Delsarte–Yudin and Cohn–Woo three-point bounds for 30 particles on the sphere S⁶ with the logarithmic repulsion −ln r

N = 30 classical particles lie on the unit sphere in ℝ⁷, and r is the chord between two. The energy E sums −ln r over all 435 pairs, and E₀ is its minimum.

Bounds are rounded outwards (lower ones down, upper ones up). The percentages that pairs and triples leave or close come from the printed bounds.

With t = x·y = 1 − r²/2, a pair has f(t) = −½ ln(2 − 2t). The zonal polynomials of S⁶ are P₁ = t, P₂ = (7t² − 1)/6, P₃ = (3t³ − t)/2, P₄ = (33t⁴ − 18t² + 1)/16, … By the addition theorem, each structure factor S_k = 1 + (1/15) Σ_pairs P_k(t) is a sum of squares. For h = Σ c_k P_k,
E = 450 c₀ − 15 h(1) + Σ_pairs (f − h) + 15 Σ_(k≥1) c_k S_k,
so E₀ ≥ 450 c₀ − 15 h(1) if h ≤ f and c₁, c₂, … ≥ 0.

Where should h touch f? The uniform moments are ⟨t^j⟩ = 0, 1/7, 0, 1/21, … If S₁ to S_m vanished, a particle's 29 partners would have Σ t^j = 30⟨t^j⟩ − 1 = −1, 23/7, −1, 3/7, … up to j = m. Rule m, the Gauss or Radau quadrature for these sums, puts w partners at each root t of a polynomial. As f's derivatives are nonnegative, its Hermite interpolant there is an h ≤ f. Each has c_k ≥ 0, and proves E₀ ≥ 15 Σ w f. The last column is the rule's own 1 + Σ w P_(m+1)(t), which no real configuration can make negative. All entries are calculated from the unrounded t and w.
m | polynomial | t (w) | f(t) | lower bound | S_(m+1)
1 | 29t + 1 | −1/29 (29) | −0.3635 | −158.2 | −3.8
2 | (t + 1)(49t − 4) | −1 (3.11), 0.082 (25.89) | −0.6931, −0.3040 | −150.42 | −3.1
3 | 77t² + 21t − 8 | −0.486 (10.28), 0.214 (18.72) | −0.5447, −0.2264 | −147.571 | 0.38
At m = 4 the rule needs w = −0.56 at t = −1. Rule 3 has S₅ = 2.2, S₆ = 1.4, S₇ = 0.24, S₈ = 0.91, S₉ = 1.3, and nothing negative up to k = 16, so by duality those degrees add nothing.

For an explicit h of degree 3, round the nodes to −0.5, −0.5, 0.2, 0.2 (doubled where h is tangent). Calculated unrounded and shown to 5 decimals, f's divided differences are
order 0: −0.54931, −0.54931, −0.235, −0.235
order 1: 0.33333, 0.44901, 0.625
order 2: 0.16525, 0.25142
order 3: 0.1231
h = −0.54931 + 0.33333(t + 0.5) + 0.16525(t + 0.5)² + 0.1231(t + 0.5)²(t − 0.2)
= −0.34748 + 0.50474t + 0.26373t² + 0.1231t³
= −0.30981 + 0.54577 P₁ + 0.22605 P₂ + 0.08207 P₃.
Here f − h = (t + 0.5)²(t − 0.2)² f⁽⁴⁾(ξ)/24 ≥ 0, h(1) = 0.5441 and E₀ ≥ −147.58.

Could real particles follow rule 3? Call its shells A, B. The polynomials ℓ_a = Σ ℓ_ak P_k that are 1 on shell a and 0 on the others are 0.3052 − 1.4286 P₁, 0.6948 + 1.4286 P₁. Sums of their products would be uniform averages, so a pair in shell c, at t, would carry 30 Σ ℓ_ak ℓ_bk P_k(t)/n_k − ℓ_a(1)δ_bc − ℓ_b(1)δ_ac triangles with the other sides a and b, where n_k = 1, 7 counts harmonics. The table uses the unrounded t and ℓ.
ab on c | Gram determinant | count
AA on A | 0.06 | 0.787
AB on A | 0.582 | 8.492
BB on A | 0.628 | 10.229
AA on B | 0.582 | 4.663
AB on B | 0.628 | 5.616
BB on B | 0.883 | 12.105
The counts aren't all integers. About one particle, each of its B partners would see others at azimuthal cosines −0.557 (×5.616), 0.176 (×12.105), so (from the unrounded values) their structure factors on S⁵ would start 0, 0, 0.15, 0.88, 2.13, 0.92.

For three distinct particles x, y, z let u = x·y, v = x·z, p = y·z − uv and q = (1 − u²)(1 − v²). The zonal polynomials of the azimuths about x become Q₀ = 1, Q₁ = p, Q₂ = (6p² − q)/5, Q₃ = (8p³ − 3pq)/5, Q₄ = (80p⁴ − 48p²q + 3q²)/35, Q₅ = (24p⁵ − 20p³q + 3pq²)/7, … Averaged over triples, M_k[i, j] = 28⟨u^i v^j Q_k⟩ + ⟨u^(i+j) (1 − u²)^k⟩ is positive semidefinite, by the same addition theorem, and the Gram determinant requires q ≥ p². A semidefinite program adds this up to total degree D, and interval arithmetic verifies its bound.
D | moments | nearest shells t (w) with w > 0.06, uncertified | lower bound | seconds
6 | 22 | −0.49 (10.3), 0.21 (18.7) | no gain | 0.06
8 | 40 | −0.49 (10.3), 0.21 (18.7) | no gain | 0.2
10 | 66 | −0.49 (10.3), 0.21 (18.7) | no gain | 0.5
12 | 101 | −0.49 (10.3), 0.21 (18.7) | no gain | 1.3

The best of 1000 numerical descents has, numerically, 3 kinds of site (18 + 6 + 6), with t from −0.684 to 0.342. Its verified energy gives −147.571 ≤ E₀ ≤ −147.377. Random positions average −131.14, so the correlation energy (the amount that the upper bound saves) is 16.24. Pairs alone leave 1.2% of the correlation energy. Triples close 0% of that at D = 6, 0% at D = 8, 0% at D = 10 and 0% at D = 12, leaving 1.2%.